Spin conditions in density-matrix bounds: MgPH₂ with P–H1 at 2.1 Å, (5e, 6o)

The model geometry is Cs, with these bond lengths in Å: Mg–P 2.53; each P–H 1.44. Angles: H1–P–H2 92°, H1–P–Mg 89°. From there P–H1 is set to 2.1 Å, the pieces moving rigidly. H is the Coulomb Hamiltonian of 5 electrons in the 6 natural orbitals of a doublet CASSCF/cc-pVDZ solution, with 12 inner orbitals kept full. This finite model is defined by its integrals in double precision, and its lower bounds say nothing about the continuum.

Orbitals (main atomic weights; outer means beyond the valence shells):
1: on P; P 3p 63%, P 3s 22%
2: σ(P–H1); H1 1s 51%, P 3p 47%
3: σ*(Mg–P); Mg 3s 65%, Mg 3p 21%
4: σ*(P–H1); P 3p 51%, H1 1s 47%
5: partly outer
6: outer P d

The determinant Φ with occupations |221000⟩ and unpaired spins up lies at −541.4251 hartree. E is H's lowest doublet eigenvalue, in millihartree (mEh) from there, and −E will be called the correlation energy. How much does each way of imposing the spin tighten the lower bound, and can the bounds order the doublet and the quartet of this H?

Energy bounds are rounded outwards (lower ones down, upper ones up). The gaps and percentages that follow come from the printed numbers.

⟨H⟩ is linear in the one- and two-electron density matrices (the moments), so its minimum under conditions that every state obeys is a lower bound, here certified in interval arithmetic. The minimizing moments are called the optimum. With annihilators a, occupations n = a†a and their total N, ⟨B†B⟩ ≥ 0 for any linear combination B of monomials aa (D), a†a† (Q) or a†a (G). For aaa (T1) or a†aa (T2), the three-electron terms cancel in ⟨B†B + BB†⟩ ≥ 0. T2′ is ⟨B†B + CC†⟩ ≥ 0, where C is of type a†aa and B adds single annihilators to it.

Full CI (210 doublet functions) gives a state Ψ with the leading weights |221000⟩ 0.918, |201200⟩ 0.060, |021020⟩ 0.0055, |021101⟩ 0.0023, |111011⟩ 0.0022, |021002⟩ 0.0021 and occupations 1.966, 1.871, 1.001, 0.130, 0.020, 0.012. Ψ proves E ≤ −58.318 and is numerically exact, so a lower bound's gap to that is its own slack. The lowest quartet (led by |211100⟩ 0.971, |011120⟩ 0.0058) is at most 73.621 and the lowest sextet (led by |111110⟩ 0.989, |111101⟩ 0.0059) is at most 470.9.

With only ⟨X(N − 5)⟩ = 0, for X = 1 or a†a, every spin is admitted. ⟨X(S_z − 1/2)⟩ = 0 admits every S ≥ 1/2. ⟨S²⟩ = 3/4 can also be put on spin-averaged moments. One can also fix ⟨S²⟩ together with any S_z of the doublet. In the top component, S_z = 1/2, which is Ψ's and has 3 ↑ and 2 ↓ electrons, ⟨S₋S₊⟩ = 3/4 − 1/2×3/2 = 0, so ⟨XS₊⟩ = 0 as well.

Lower bounds on E, with gaps over the correlation energy (– was not run):
imposed | moments | DQG | DQG+T1 | DQG+T1+T2′ | seconds | ⟨S²⟩ at DQG
no spin | 372 | −62.66 (7.4%) | −60.185 (3.2%) | −58.452 (0.23%) | 0.09/0.2/1.4 | 0.70
S², averaged | 372 | −62.63 (7.4%) | −60.086 (3.0%) | −58.452 (0.23%) | 0.1/0.2/1.3 | 0.75
S_z = 1/2 alone | 948 | −60.84 (4.3%) | −59.116 (1.4%) | – | 0.7/1.0 | 0.75
S², S_z = 1/2, S₊ | 948 | −60.68 (4.1%) | −59.086 (1.3%) | −58.350 (0.055%) | 0.6/1/6.1 | 0.75

The top component closes 45% of the averaged DQG gap.

Even in the top component, the DQG optimum violates T1, for example on orbitals 1 [on P], 3 [σ*(Mg–P)] and 5 [partly outer]. For B = a₅↑a₃↑a₁↑ (braces are anticommutators), {B†, B} = n₁↑n₃↑n₅↑ + (1−n₁↑)(1−n₃↑)(1−n₅↑) = 1 − n₁↑ − n₃↑ − n₅↑ + n₁↑n₃↑ + n₁↑n₅↑ + n₃↑n₅↑ has the mean 0.0004 in Ψ, but −0.0010 in that optimum. Alone, this inequality gives E ≥ −60.65, closing 1.3% of the gap.

There too, the DQG optimum violates T2, for example on orbitals 1 [on P], 2 [σ(P–H1)], 3 [σ*(Mg–P)] and 4 [σ*(P–H1)]. Take B₁ = a†₄↓a₄↑a₂↑, B₂ = a†₄↓a₄↑a₁↑ and B₃ = a†₃↓a₄↑a₂↑.
rounded mean of | Ψ | DQG
{B₁†, B₁} = n₂↑n₄↑(1−n₄↓) + (1−n₂↑)(1−n₄↑)n₄↓ = n₄↓ + n₂↑n₄↑ − n₂↑n₄↓ − n₄↑n₄↓ | 0.00218 | 0.00219
{B₂†, B₂} = n₁↑n₄↑(1−n₄↓) + (1−n₁↑)(1−n₄↑)n₄↓ | 0.00288 | 0.00188
{B₃†, B₃} = n₂↑(1−n₃↓)n₄↑ + (1−n₂↑)n₃↓(1−n₄↑) | 0.00277 | 0.00084
{B₁†, B₂} = [n₄↑(1−n₄↓) − (1−n₄↑)n₄↓]a†₂↑a₁↑ = (n₄↑ − n₄↓)a†₂↑a₁↑ | 0.00031 | 0.00075
{B₁†, B₃} = −[n₂↑n₄↑ − (1−n₂↑)(1−n₄↑)]a†₃↓a₄↓ = (1 − n₂↑ − n₄↑)a†₃↓a₄↓ | −0.00026 | −0.00074
{B₂†, B₃} = −[n₄↑ + (1−n₄↑)]a†₁↑a†₃↓a₄↓a₂↑ = −a†₁↑a†₃↓a₄↓a₂↑ | 0.00097 | 0.00137
For B = B₁ − B₂ + 2B₃, the last column gives ⟨B†B + BB†⟩ = 0.00219 + 0.00188 + 4×0.00084 − 2×0.00075 − 4×0.00074 − 4×0.00137 = −0.00251, against 0.01060 in Ψ. Alone, this 3×3 block gains next to nothing.

With averaged moments, the DQG optimum violates T1, for example on orbitals 2 [σ(P–H1)], 3 [σ*(Mg–P)] and 4 [σ*(P–H1)]. For B = a₄↑a₃↓a₂↑, {B†, B} = n₂↑n₃↓n₄↑ + (1−n₂↑)(1−n₃↓)(1−n₄↑) = 1 − n₂↑ − n₃↓ − n₄↑ + n₂↑n₃↓ + n₂↑n₄↑ + n₃↓n₄↑ has the mean 0.002 in the averaged Ψ, but −0.004 in that optimum.

The quartet is bounded with averaged moments and ⟨S²⟩ = 15/4. With the top component's bounds and the two trial energies, that encloses its height above the doublet.
conditions | quartet ≥ | at least | at most
DQG | 65.78 | 65.78 − (−58.318) = 124.098 | 73.621 − (−60.68) = 134.301
DQG+T1 | 71.04 | 71.04 − (−58.318) = 129.358 | 73.621 − (−59.086) = 132.707
DQG+T1+T2′ | 72.781 | 72.781 − (−58.318) = 131.099 | 73.621 − (−58.350) = 131.971
DQG proves that the doublet is the lower of the two in these orbitals, and the last rung pins the splitting to a width of 0.872, or 0.66% of the trial energies' difference.